Eight neutrons in the 0j15/2 shell with J = 0 and J = 2 pairing: bounds on the ground state

Eight neutrons occupy one j = 15/2 orbit, a finite basis of 16 states. In MeV,
H = −n₀ − 0.5 n₂,
where n_J counts the pairs of angular momentum J = 0, 2, …, 14. Bound E, the lowest of the 526 levels with any total spin I.

Bounds are rounded outwards (lower ones down, upper ones up), and the certificate's collected terms down. Gaps and percentages come from the printed numbers.

⟨H⟩ depends only on the mean n_J ≥ 0, so minimizing it under any conditions that every state obeys bounds E from below. There are 8·7/2 = 28 pairs, so E ≥ 28·(−1) = −28. That minimum has n₀ = 28.

The square of the rank-k multipole operator (k = 1, …, 15) can't be negative. Recoupled into pairs, it is G_k = 8 + 2 Σ R_k(J) n_J ≥ 0, with R_k(J) = −16{15/2 15/2 J; 15/2 15/2 k} (a 6j symbol). With v particles unpaired (the seniority), the quasi-spin Casimir gives n₀ = (8 − v)(10 − v)/32. The levels divide into 1 with v = 0, 7 with v = 2, 78 with v = 4, 252 with v = 6 and 188 with v = 8, so n₀ ≤ 5/2.

Of these 16 inequalities the minimum violates nine. Each step imposes the violated one that raises the bound most. Only the closest runners-up are named, and bounds come from the unrounded minima.
1. G₁₅ ≈ 8 − 2 n₀ − 1.3725 n₂ − 0.5635 n₄ − 0.1342 n₆ − 0.0175 n₈ − 0.0011 n₁₀ − 3×10⁻⁵ n₁₂ − 2×10⁻⁷ n₁₄ is −48 there. Imposing G₁₅ ≥ 0 gives E ≥ −4.00, at n₀ ≈ 4.00 and n₁₄ ≈ 24.00. In its place, G₅ (which was −48) would give −10.55, G₃ (which was −48) would give −11.50 and G₁ (which was −48) would give −13.43.
2. Imposing n₀ ≤ 5/2 gives E ≥ −3.60, at n₀ = 5/2, n₂ ≈ 2.19 and n₁₄ ≈ 23.31. In its place, G₉ (which was −1.3) would give −3.96, G₃ (which was −14) would give −4.00 and G₇ (which was −8.1) would give −4.00.
3. G₃ = 8 − (881790 n₀ + 642694 n₂ + 194470 n₄ − 236642 n₆ − 400722 n₈ − 164970 n₁₀ + 294294 n₁₂ + 248430 n₁₄)/440895 is −13.3 there. Imposing G₃ ≥ 0 gives E ≥ −3.59, at n₀ = 5/2, n₂ ≈ 2.17, n₁₀ ≈ 14.20 and n₁₄ ≈ 9.13. In its place, G₇ (which was −4.8) would give −3.59.
4. G₁₁ ≈ 8 − 2 n₀ + 1.0073 n₂ − 0.7545 n₄ + 0.5643 n₆ − 0.1978 n₈ − 0.6286 n₁₀ − 0.1167 n₁₂ − 0.0035 n₁₄ is −3.77 there. Imposing G₁₁ ≥ 0 gives E ≥ −3.56, at n₀ = 5/2, n₂ ≈ 2.12, n₈ ≈ 4.81, n₁₀ ≈ 6.59 and n₁₄ ≈ 11.98. In its place, G₅ (which was −12) would give −3.59.
5. G₅ = 8 − (25194 n₀ + 9386 n₂ − 8758 n₄ − 7462 n₆ + 6738 n₈ + 4914 n₁₀ − 9438 n₁₂ + 11154 n₁₄)/12597 is −14.3 there. Imposing G₅ ≥ 0 gives E ≥ −3.55, at n₀ = 5/2, n₂ ≈ 2.09, n₈ ≈ 6.92, n₁₀ ≈ 4.26, n₁₂ ≈ 9.02 and n₁₄ ≈ 3.21.
Now all 16 hold. For a certificate, subtract the conditions with rounded multipliers, collect terms, and give all 28 pairs the lowest coefficient:
H ≥ H − 0.367 G₁₅ − 0.243 (5/2 − n₀) − 0.00518 G₃ − 0.0078 G₁₁ − 0.000877 G₅
≥ −3.6544 + 0.0047 n₀ + 0.0040 n₂ + 0.2143 n₄ + 0.0415 n₆ + 0.0037 n₈ + 0.0037 n₁₀ + 0.0037 n₁₂ + 0.0037 n₁₄
≥ −3.6544 + 28·0.0037 ≥ −3.56. The unrounded certificate, which isn't printed, proves the stronger −3.55.
Leaving out one group at a time, the linear program falls to −11.52 without the odd-rank G_k, and can spare seniority or the even-rank G_k.

Trial states in this sector bound E from above. The one of seniority 0, with n_J ≈ 2.50, 1.07, 1.93, 2.79, 3.64, 4.50, 5.36, 6.21, gives E ≤ −3.03. The best vector in 526 determinants (20 ms), with n_J ≈ 2.43, 1.33, 1.49, 2.44, 3.78, 5.03, 5.95, 5.55, gives E ≤ −3.0944. The best vector's excess of 0.4656 MeV over −3.56 comes from the certificate's terms (multiplier times value in the unrounded state), led by 0.2106·1.49 for n₄ (67%), 0.0378·2.44 for n₆ (20%), 0.367·0.0774 for G₁₅ (6%) and 0.243·0.0730 for (5/2 − n₀) (4%). The other 3% is rounding and smaller terms.

For O of the form a†a†a† (T1) or a†a†a (T2), the three-body terms of O†O + OO† ≥ 0 cancel, which leaves 40 matrix conditions on the n_J, of size ≤ 8. Step 5 violates 29, above all T2 at rank 3/2. That one implies −9 n₀ + 35 n₂ + n₄ + 114 n₆ − 4 n₈ + 52 n₁₀ − 60 n₁₂ ≥ 0, where step 5 has −297, and this cut alone gives −3.51. With all 40, a minimum (uncertified) has n_J ≈ 2.41, 1.38, 1.44, 2.41, 3.77, 5.12, 6.00, 5.49.
conditions | E ≥ | gap | time
sum rules | −28.00 | 1093% | <1 ms
linear program | −3.55 | 20% | 1 ms
+ T1 | −3.30 | 9.0% | 20 ms
+ T2 | −3.1018 | 0.32% | 80 ms
Gaps to the upper bound are shares of the 2.2777 MeV of binding below −0.8167, the mean energy of all states. So −3.1018 ≤ E ≤ −3.0944 MeV, with the lower bound from the T2 row, whose own certificate isn't printed.

For neighbouring particle numbers, the two lower bounds and the upper one are:
neutrons | levels | linear program | + T1, T2 | E ≤
6 | 338 | −2.78 | −2.58 | −2.56
7 | 468 | −3.01 | −2.72 | −2.32
8 | 526 | −3.55 | −3.11 | −3.09
9 | 468 | −3.45 | −3.16 | −2.76
10 | 338 | −3.65 | −3.46 | −3.44
The second difference E(7) + E(9) − 2E(8) is therefore between 0.30 and 1.14 MeV. So E(8) lies below the mean of its neighbours.